Lower bounds from spin-reflection positivity for an acyclic C₁₀H₁₂ non-Kekulé diradical in the Pariser–Parr–Pople model

The molecule is C₁₀H₁₂, with the SMILES [CH2]C(=C)C(=C)C(=C)C([CH2])=C. Its 10 carbons, numbered in that order, have one π orbital each, and the nine bonds are 1–2–3, 4–5, 6–7, 8–9, 2–4, 4–6, 6–8 and 8–10. The Hamiltonian is H = −t Σ hᵢⱼ + U Σ nᵢ↑nᵢ↓ + Σ Vᵢⱼ(nᵢ − 1)(nⱼ − 1), where hᵢⱼ = Σσ (c†ᵢσ cⱼσ + h.c.) hops along a bond. Here t = 2.4 eV and U = 8 eV. The geometry is idealized as flat, with bonds of 1.4 Å and 120° angles; 1–2–4–5, 2–4–6–8 and 4–6–8–9 are trans. The last sum has each pair of atoms once. At r Å apart, Vᵢⱼ is the screened form U/(2√(1 + 0.6117r²)) rounded to 0.01 eV, which at the shortest distances gives 2.70 eV at 1.40 Å, 1.87 eV at 2.42 Å and 1.66 eV at 2.80 Å.

E(M) is the lowest energy of this finite lattice model with 10 π electrons and Sᶻ = M, that is, with total spin at least M. We certify these energies and the spin gap.

Bounds are rounded outwards (lower ones down, upper ones up), unless marked ≈. Differences and percentages come from the printed numbers.

Atoms 1, 3, 4, 7 and 8 form one sublattice, against five in the other, and we start from half the difference, M = 0. Exchange particles and holes for the down spins, with a sign on one sublattice. A state becomes a 252×252 matrix W, indexed by the occupations a of five up electrons and b of five down holes. H acts as L(W) = TW + WT + D∘W, where T is the spinless hopping, ∘ multiplies entries, and D(a, b) = ½Σᵢⱼ Vᵢⱼ(aᵢ − bᵢ)(aⱼ − bⱼ) with Vᵢᵢ = 8 eV. Moving one electron from atom 1 to 2 costs D = 8 − 2.7 = 5.3 eV. The matrix V has no eigenvalue below 4.61 eV, so the cross term −a·Vb is minus a Gram matrix.

Replacing a Hermitian W by |W| can't raise that term and changes no other, so some lowest state has W₀ ⪰ 0 (Lieb). If W ≻ 0 and L(W) ⪰ eW, then E(0) tr(W₀W) = tr(W₀L(W)) ≥ e tr(W₀W). This matrix form of Barta's bound needs only 252×252 factorizations for 63,504 amplitudes. The Hückel levels are ±5.314, ±4.020, ±2.400, ±1.294 and 0 (twice) eV. W = 1 has L(W) = 2T, so the lowest five give e ≈ 2×(−13.028) = −26.056 eV. The best determinant found gives −14.89593 eV and a converged Lanczos vector −16.39835 eV. Errors below are measured from the latter, as shares of the correlation energy between the two, 1.50242 eV.

The matrix exp(−βT) is a projected spin-density-wave state, and multiplying its entries by exp(−gD), a Jastrow factor, keeps it positive (β and g are in 1/eV). With tr W² = 1 and δ = 10⁻⁷ added to the diagonal, the largest e and the Rayleigh quotient bracket E(0) (a dash is below −100):

β | g = 0 | g = 0.02 | g = 0.05 | g = 0.07 | g = 0.1
0.2 | [−18.5, −13.6] | [−18.9, −13.1] | [−19.5, −12.2] | [−19.9, −11.5] | [−20.5, −10.4]
0.4 | [–, −15.3] | [−45, −15.57] | [−17.6, −15.53] | [−17.6, −15.2] | [−18.3, −14.5]
0.5 | [–, −15.1] | [−69, −15.64] | [−20.5, −15.90] | [−17.21, −15.81] | [−17.8, −15.3]
1 | [–, −14.2] | [–, −15.0] | [−42, −15.84] | [−30, −16.10] | [−21.2, −16.09]
2 | [–, −13.7] | [–, −14.6] | [−63, −15.57] | [−50, −15.92] | [−42, −16.04]
5 | [–, −13.6] | [–, −14.5] | [–, −15.50] | [–, −15.87] | [–, −16.01]

The best lower bound here, at β = 0.5 and g = 0.07, errs by 54%, and the best upper bound, at β = 1 and g = 0.07, by 20%. The latter state's own lower bound is worse than that of W = 1. Lanczos vectors grown from W = 1 needn't be positive, so δ is tuned for their lower bounds.

steps | least eigenvalue of W | δ | E(0) ≥ | error | E(0) ≤ | error
4 | −0.02 | 0.1 | −19.78 | 225% | −14.301 | 140%
8 | −0.006 | 0.1 | −18.14 | 116% | −16.159 | 16%
12 | −0.003 | 0.03 | −19.34 | 196% | −16.369 | 2.0%
16 | −6×10⁻⁵ | 0.003 | −16.78 | 25% | −16.3967 | 0.11%
24 | 3×10⁻⁶ | 3×10⁻⁴ | −16.53 | 8.8% | −16.39834 | 0.00067%

After 74 Lanczos steps, W's eigenvalues begin 0.619, 0.619, 0.186, 0.186 and 0.136. With δ = 10⁻⁷ it proves −16.39837 ≤ E(0) ≤ −16.39835 eV, in 0.5 s. Other sectors go the same way.

M | size of W | free electrons | E(M) ≥ | E(M) ≤ | E(M) − E(M − 1)
0 | 252 | −26.056 | −16.3984 | −16.3983 | –
1 | 210 | −26.056 | −16.3866 | −16.3865 | [0.0117, 0.0119]
2 | 120 | −23.468 | −14.8225 | −14.8224 | [1.5640, 1.5642]
3 | 45 | −18.668 | −11.9511 | −11.9510 | [2.8713, 2.8715]
4 | 10 | −10.628 | −6.6973 | −6.6972 | [5.2537, 5.2539]
5 | 1 | 0.000 | 0.0000 | 0.0000 | [6.6972, 6.6973]

So the ground state is a singlet, and the lowest state of higher spin is 0.0117 to 0.0119 eV above it, against 0.000 eV for free electrons.